Random pinning in a harmonic rock-salt lattice: the zero-point energy

Atoms of mass 1 (A) and 4 (B) on the infinite rock-salt lattice (simple cubic, with A and B sites alternating) have one displacement x each. An A site (1/2 of all) has 6 neighbours, and a B site has 6 neighbours. A bond costs ½K(x_i − x_j)², with K = 1, and each B site has a tether x². Independently, with probability 1/2, each tether has its stiffness multiplied by 16.
Bound the quantum ground-state energy per atom, e, with ħ = 1.

Bounds and ranges, including those in percent, are rounded outwards (lower ends down, upper ends up). Gaps and other percentages come from the printed bounds.

Let ξ = 1 or 16 be the factor on a tether's stiffness, so that ξ_k = ⟨ξᵏ⟩ = 17/2, 257/2, 4097/2, 65537/2. With D the force-constant matrix in mass-weighted coordinates, e = ½ tr √D per atom. This is 0.950099 to 0.950100 if every ξ = 1, and 1.378337 to 1.378338 if every ξ = 16. It is jointly concave in the ξ's and, as a trace norm, jointly convex in their square roots. By Jensen's inequality, the uniform crystal with ξ = 17/2 gives e ≤ 1.2051, and that with ξ = 25/4 = ⟨√ξ⟩² gives e ≥ 1.1419. Raising one ξ lowers D^(−1/2), and with it the slope of e in any other, so e is also concave in the probability. Two pure domains thus give e ≥ 1/2 × 0.950099 + 1/2 × 1.378337 ≥ 1.1642.

At most μ₀ = 1 mode per atom can have ω > 0. The moments μ_k = tr Dᵏ per atom are sums over closed walks on the atoms. Staying has the weight 6/m on A and (6 + 2ξ)/m on B, and stepping along a bond −K/m. Using one tether j times brings a factor ξ_j:
μ₁ = 15/4 + ¼ξ₁ = 47/8
μ₂ = 165/8 + ¾ξ₁ + (1/8)ξ₂ = 689/16
μ₃ = 2025/16 + (45/16)ξ₁ + (9/16)ξ₂ + (1/16)ξ₃ = 11225/32
μ₄ = 25533/32 + (135/8)ξ₁ + (39/16)ξ₂ + (3/8)ξ₃ + (1/32)ξ₄ = 194993/64

Now 2e sums ω over the modes, and μ_k sums ω²ᵏ. By Hölder's inequality, e ≤ ½√(μ₀μ₁) ≤ 1.2120 and e ≥ ½√(μ₁³/μ₂) ≥ 1.0850. Polynomials that are nonnegative for ω ≥ 0 and have no odd power beyond ω, summed over the modes, do better:
(ω − 1.5)²(ω − 3)²(ω² + 9ω + 24.75) = ω⁶ − 27ω⁴ + 379.6875ω² − 820.125ω + 501.1875 ≥ 0, so 1640.25e ≤ 501.1875μ₀ + 379.6875μ₁ − 27μ₂ + μ₃, or e ≤ 1.1706.
ω(ω − 2)²(ω − 3)²(31ω³ + 310ω² + 1111ω + 1500) = 31ω⁸ − 842ω⁶ + 8623ω⁴ − 50004ω² + 54000ω ≥ 0, so 108000e ≥ 50004μ₁ − 8623μ₂ + 842μ₃ − 31μ₄, or e ≥ 1.1421.

Such polynomials with n double roots need the moments up to μ_2n, and the best roots are Gauss nodes. The moments are exact, from an expansion in the fluctuations of ξ with the listed number of terms.
n | μ_2n/μ_(2n−1) | terms | e ≥ | e ≤ | gap/upper bound | seconds from n − 1 to n
2 | 8.69 | 63 | 1.1425 | 1.1698 | 2.3% | 0.001
3 | 9.37 | 211 | 1.16295 | 1.16463 | 0.14% | 0.003
4 | 9.72 | 653 | 1.16399 | 1.16452 | 0.046% | 0.004
5 | 9.88 | 1985 | 1.164276 | 1.164456 | 0.015% | 0.01
6 | 9.96 | 5958 | 1.164422 | 1.164445 | 0.0020% | 0.02
7 | 10.0 | 17612 | 1.164436 | 1.164444 | 0.00069% | 0.07
In all, 1.164436 ≤ e ≤ 1.164444.

The random mixture lies 0.018% to 0.020% above two pure domains. At other probabilities, with n = 11:
probability | μ₁ | μ₂ | e ≥ | e ≤ | excess over domains
0.1 | 4.375 | 25.8125 | 0.993011 | 0.993013 | 0.008% to 0.010%
0.25 | 4.9375 | 32.28125 | 1.057337 | 1.057338 | 0.016% to 0.017%
0.75 | 6.8125 | 53.84375 | 1.271438 | 1.271439 | 0.012% to 0.013%
0.9 | 7.375 | 60.3125 | 1.335588 | 1.335589 | 0.005% to 0.006%